Two-sided bounds on the ionization energies of boron trifluoride

Boron trifluoride, BF₃, is trigonal planar, in the yz plane with one bond along z. It has B–F = 1.31 Å. Ĥ is the Coulomb Hamiltonian of 24 electrons (8 more are frozen) in 14 orbitals: 3a₁′² 2e′⁴ 4a₁′² 3e′⁴ 1a₂″² 4e′⁴ 1e″⁴ 1a₂′² of Hartree–Fock (RHF) in cc-pVDZ, and the lowest 2 of the 4 virtual combinations closest to the STO-3G space. Its rounded integrals define a finite-basis problem, not the continuum one. Energies are in eV, with totals counted from E(RHF) = −323.201 Eh. The Fock levels are 3a₁′ −45.99 (82% on F), 2e′ −44.81 (85% on F), 4a₁′ −23.35 (85% on F), 3e′ −22.10 (84% on F), 1a₂″ −20.71 (79% on F), 4e′ −18.93 (100% on F), 1e″ −18.57 (100% on F), 1a₂′ −17.87 (100% on F), 2a₂″ 7.01 (80% on B) and 5a₁′ 13.40 (68% on B). Percentages are uncertified weights of orbitals on sets of like atoms and, below, of vectors in excitations i → a of the RHF determinant (only the largest are listed).

ψ is the lowest of 861 ¹A₁ states (in C₂v). Bound the vertical ionization energies I₁ ≤ I₂ ≤ …, counted within each symmetry, to ²B₂, ²B₁ and ²A₁ states of BF₃⁺ in the same orbitals, with trial spaces of up to n + 1 holes and n particles (1h, 2h1p, …) and sharp floors under higher levels. Bounds are rounded outwards. Widths are taken from the printed bounds; other table entries, intermediate steps and diagnostics use unrounded values.

As exceptions, the intervals for I + ε and comparisons between bounds come from the printed numbers. In the tables, the Ritz value θ₁ is an upper bound, and so is rounded up.

A converged Temple bound fixes ψ's energy at −0.6347. Counted from there, Ritz values θ_j are upper bounds on I_j. Let W be the Gram matrix of their residuals, with W₁₁ = σ₁². Let β_m be level m + 1, rounded down after an untimed diagonalization and proved by a Cholesky factorization, so that I_(m+1) ≥ β_m. If θ_m < β_m, the eigenvalues of the m×m matrix θ_j δ_jk − W_jk/√((β_m − θ_j)(β_m − θ_k)) are lower bounds on I₁ to I_m (Lehmann; Temple for m = 1).

²B₂ has 4810 states, beginning with 94% 1a₂′ hole, 94% 4e′ hole, 93% 3e′ hole and 58% 1e″ 1a₂′ → 2a₂″, and β₁ = 17.68, β₂ = 20.78 and β₃ = 28.68. The bare 1a₂′ hole has θ = 17.874 + 0.635, and 57% of its variance is from 2h1p terms; its largest part is 16% 4e′ 1e″ → 2a₂″. At 3h2p, θ₁ = 16.605, θ₂ = 17.718, W₁₁ = 3.140, W₂₂ = 2.974 and |W₁₂| = 0. Temple gives I₁ ≥ 16.605 − 3.140/(17.68 − 16.605) ≈ 13.68. For m = 2 the diagonal is 16.605 − 3.140/4.175 = 15.85 and 17.718 − 2.974/3.062 = 16.75, so I₁ ≥ 15.85 and I₂ ≥ 16.74.
space | size | ms | θ₁ | σ₁ | I₁ ≥ (m = 1) | I₁ ≥ (m = 2) | I₁ ≥ (m = 3) | I₂ without β₁ | I₃ without β₂
1h | 4 | 110 | 18.51 | 9.35 | – | −47.52 | 9.71 | [9.90, 19.57] | [10.91, 22.74]
2h1p | 74 | 93 | 17.18 | 5.81 | −49.56 | 4.31 | 14.24 | [14.96, 18.31] | [16.27, 21.49]
3h2p | 701 | 180 | 16.61 | 1.77 | 13.68 | 15.85 | 16.34 | [17.44, 17.72] | [20.42, 20.83]
4h3p | 2626 | 5100 | 16.573 | 0.429 | 16.406 | 16.528 | 16.557 | [17.669, 17.687] | [20.762, 20.791]
At 2h1p, m = 3 is 23 times as tight as Temple.

²B₁ has 4745 states, beginning with 94% 1e″ hole, 94% 1a₂″ hole, 63% 1a₂′² → 2a₂″ and 87% 4e′ 1a₂′ → 2a₂″, and β₁ = 19.66, β₂ = 28.43 and β₃ = 28.99. The bare 1e″ hole has θ = 18.569 + 0.635, and 56% of its variance is from 2h1p terms; its largest part is 12% 1a₂″ 1e″ → 2a₂″. At 3h2p, Temple gives I₁ ≥ 17.423 − 1.706²/(19.66 − 17.423) ≈ 16.12.
space | size | ms | θ₁ | σ₁ | I₁ ≥ (m = 1) | I₁ ≥ (m = 2) | I₁ ≥ (m = 3) | I₂ without β₁
1h | 2 | 82 | 19.21 | 8.73 | −148 | 10.95 | – | [11.80, 21.35]
2h1p | 76 | 110 | 18.05 | 5.99 | −4.16 | 14.58 | – | [16.26, 20.26]
3h2p | 703 | 180 | 17.43 | 1.71 | 16.12 | 17.15 | −15.68 | [19.44, 19.69]
4h3p | 2639 | 6400 | 17.391 | 0.431 | 17.308 | 17.373 | 17.374 | [19.648, 19.663]
At 1h, m = 2 is 20 times as tight as Temple. At 3h2p, m = 3 is 25 times looser than Temple.

²A₁ has 4840 states, beginning with 94% 4e′ hole, 93% 3e′ hole, 93% 4a₁′ hole and 58% 1e″ 1a₂′ → 2a₂″, and β₁ = 20.78, β₂ = 22.14 and β₃ = 28.68. The bare 4e′ hole has θ = 18.930 + 0.635, and 56% of its variance is from 2h1p terms; its largest part is 9.2% 3e′ 1e″ → 2a₂″. At 2h1p, Temple gives I₁ ≥ 18.306 − 5.883²/(20.78 − 18.306) ≈ 4.31.
space | size | ms | θ₁ | σ₁ | I₁ ≥ (m = 1) | I₁ ≥ (m = 2) | I₁ ≥ (m = 3) | I₂ without β₁ | I₃ without β₂
1h | 5 | 78 | 19.57 | 9.03 | −47.52 | – | 8.93 | [9.71, 22.74] | [10.91, 23.99]
2h1p | 79 | 79 | 18.31 | 5.88 | 4.31 | −36.08 | 14.96 | [16.27, 21.49] | [17.03, 22.78]
3h2p | 705 | 130 | 17.72 | 1.72 | 16.74 | 17.03 | 17.44 | [20.42, 20.83] | [21.76, 22.18]
4h3p | 2641 | 4500 | 17.687 | 0.434 | 17.625 | 17.644 | 17.669 | [20.762, 20.791] | [22.118, 22.144]
At 1h, m = 3 is 6.3 times as tight as Temple. At 2h1p, m = 2 is 3.9 times looser than Temple.

The best bounds, including those from β, compare with Koopmans' theorem (ε is the Fock level, as rounded) as follows, for the distinct tabulated levels enclosed to within 2 eV:
state | largest part | I | width/I | Koopmans' −ε | I + ε
1 ²B₂ | 94% 1a₂′ hole | [16.557, 16.573] | 0.097% | 17.87 | [−1.313, −1.297]
1 ²B₁ | 94% 1e″ hole | [17.374, 17.391] | 0.098% | 18.57 | [−1.196, −1.179]
2 ²B₂ | 94% 4e′ hole | [17.68, 17.687] | 0.040% | 18.93 | [−1.250, −1.243]
2 ²B₁ | 94% 1a₂″ hole | [19.66, 19.663] | 0.015% | 20.71 | [−1.050, −1.047]
3 ²B₂ | 93% 3e′ hole | [20.78, 20.791] | 0.053% | 22.10 | [−1.320, −1.309]
3 ²A₁ | 93% 4a₁′ hole | [22.14, 22.144] | 0.018% | 23.35 | [−1.210, −1.206]